Ground-state bootstrap of a pair of double wells

On the whole of ℝ², with ħ = 1, H = ½(p_x² + p_y²) + V and
  V = −0.5(x² + y²) + 0.5(x⁴ + y⁴) + 0.5(x − y)² + 0.25(x + y).
Bound the ground energy E₀ on both sides.

Bounds, including derived ones, are rounded outwards (lower ones down, upper ones up). Widths and growth factors come from the printed numbers, and keep two significant digits.

Expanded, V = 0.5x⁴ + 0.5y⁴ − xy + 0.25x + 0.25y. The ground state is invariant under (x, y) → (y, x). The partial derivatives of V are
  V_x = 2x³ − y + 0.25
  V_y = 2y³ − x + 0.25
Stationarity, ⟨[H, O]⟩ = 0, gives
  O = xp_x: ⟨p_x²⟩ = 2⟨x⁴⟩ − ⟨xy⟩ + 0.25⟨x⟩
  O = p_x: 2⟨x³⟩ − ⟨y⟩ + 0.25 = 0
So E₀ = ⟨ε⟩, with ε = 1.5x⁴ + 1.5y⁴ − 2xy + 0.375x + 0.375y.

Every state has ⟨O†O⟩ ≥ 0, and the ground state also has ⟨O†[H, O]⟩ ≥ 0, as O cannot lower its energy. For O = ∂_x + W, with a polynomial W, these are ⟨P⟩ ≥ 0 and ⟨N⟩ ≥ 0, where
  P = xV_x + W² − W_x, N = ½V_xx − 2WV_x + 0.5|∇W|², and likewise in the other variables.

From below:
  O = ∂_x + 0.3 + x − 0.5y − 0.2x² − 0.1y²: P₁ = 2.04x⁴ + 0.04x²y² + 0.01y⁴ − 0.4x³ + 0.2x²y − 0.2xy² + 0.1y³ + 0.88x² − 2xy + 0.19y² + 1.25x − 0.3y − 0.91
  O = ∂_y + 0.3 − 0.5x + y − 0.1x² − 0.2y²: P₂ = 0.01x⁴ + 0.04x²y² + 2.04y⁴ + 0.1x³ − 0.2x²y + 0.2xy² − 0.4y³ + 0.19x² − 2xy + 0.88y² − 0.3x + 1.25y − 0.91
  ε − 0.5P₁ − 0.5P₂ = 0.475x⁴ − 0.04x²y² + 0.475y⁴ + 0.15x³ + 0.15y³ − 0.535x² − 0.535y² − 0.1x − 0.1y + 0.91
This equals 0.55 + vᵀGv, where the positive pivots of G's Gaussian elimination show that it is a sum of squares:
  v = (y², x², y, x, 1), G = [0.475, −0.02, 0.075, 0, −0.28; −0.02, 0.475, 0, 0.075, −0.28; 0.075, 0, 0.025, 0, −0.05; 0, 0.075, 0, 0.025, −0.05; −0.28, −0.28, −0.05, −0.05, 0.36], pivots ≈ 0.48, 0.47, 0.013, 0.013, 0.013
Hence E₀ ≥ 0.55.

From above:
  O = ∂_x + 2.1x − 0.1y: N₃ = −8.4x⁴ + 0.4x³y + 3x² + 4.2xy − 0.2y² − 1.05x + 0.05y + 2.21
  O = ∂_y − 0.1x + 2.1y: N₄ = 0.4xy³ − 8.4y⁴ − 0.2x² + 4.2xy + 3y² + 0.05x − 1.05y + 2.21
  −ε − 0.22N₃ − 0.22N₄ + 0.12V_x + 0.12V_y = 0.348x⁴ − 0.088x³y − 0.088xy³ + 0.348y⁴ + 0.24x³ + 0.24y³ − 0.616x² + 0.152xy − 0.616y² − 0.275x − 0.275y − 0.9124
This equals −1.62 + vᵀGv:
  v = (y², xy, x², y, x, 1), G = [0.348, −0.044, −0.011, 0.12, 0.0151, −0.336; −0.044, 0.022, −0.044, −0.0151, −0.0151, 0.0761; −0.011, −0.044, 0.348, 0.0151, 0.12, −0.336; 0.12, −0.0151, 0.0151, 0.056, −0.0001, −0.1375; 0.0151, −0.0151, 0.12, −0.0001, 0.056, −0.1375; −0.336, 0.0761, −0.336, −0.1375, −0.1375, 0.7076], pivots ≈ 0.35, 0.016, 0.22, 0.013, 0.0010, 0.025
Hence E₀ ≤ 1.62.

Give weight 1 to x and y and weight 2 to each momentum. Both conditions, for all O up to a total weight, and stationarity, for products of two such O, form a semidefinite program in the moments. Its least and greatest ⟨H⟩ bound E₀, and its duals are checked exactly. The width between the bounds is relative to the zero-point energy, E₀ − min V ≈ 1.58.

constraints | free moments | lower | upper | width | seconds
⟨V⟩ with position moments only | 8 | −0.6307 | none | — | 0.01
weight 2, without ⟨O†[H, O]⟩ ≥ 0 | 7 | 0.58 | none | — | 0.01
weight 2 (8 operators) | 10 | 0.58 | 1.50 | 0.58 | 0.02
weight 3 (16 operators) | 20 | 0.9420 | 0.996 | 0.034 | 0.05
weight 4 (30 operators) | 30 | 0.948975 | 0.9502 | 7.8×10⁻⁴ | 0.1
weight 5 (50 operators) | 48 | 0.94901731 | 0.9490200 | 1.7×10⁻⁶ | 0.5
weight 6 (80 operators) | 65 | 0.94901745 | 0.94901747 | 1.3×10⁻⁸ | 2

Trial states give E₀ ≤ 0.993 (Hartree product) and E₀ ≤ 0.94901746 (44 oscillator states a variable). The bootstrap's upper bound passes the first at weight 4.

With constraints left out at weight 4, each bound's distance from the opposite end of the best interval, [0.94901745, 0.94901746], grows by the factor in brackets:

restriction | lower | upper
momenta appear in no product | 0.935 (×330) | 1.41 (×390)
no product of two momenta | 0.94871 (×7.2) | 0.9511 (×1.8)
no O above weight 2 mixes variables | 0.94862 (×9.4) | 0.9529 (×3.3)
⟨O†[H, O]⟩ ≥ 0 only to weight 3, stationarity kept | 0.9446 (×100) | 0.996 (×40)
⟨O†O⟩ only to weight 3 | 0.9457 (×78) | 0.969 (×17)

The same constraints bound other means. The further columns are uncertified.

mean of | certified at weight 4 | a loose optimum at weight 2, without ⟨O†[H, O]⟩ ≥ 0 | Hartree product state
x | [−0.2421, −0.2397] | −0.091 | −0.26
x² | [0.4301, 0.4316] | 0.63 | 0.41
xy | [0.1504, 0.1520] | 0.30 | 0.068
x⁴ | [0.4769, 0.4783] | 0.42 | 0.44
p_x² | [0.7429, 0.7444] | 0.52 | 0.75

The covariance of x and y is in [0.0917, 0.0946], so they are correlated. O = x − y + 0.06x² − 0.06y² − 0.06x³ − 0.03x²y + 0.03xy² + 0.06y³ has zero mean, ⟨O[H, O]⟩ ≤ 0.8302 and ⟨O²⟩ ≥ 0.4707, so E₁ − E₀ ≤ 1.764 (diagonalization gives 1.045). The harmonic approximation min V + ½Σω, with min V ≈ −0.631 and ω ≈ 1.71, 2.22, gives 1.334, which is provably too high.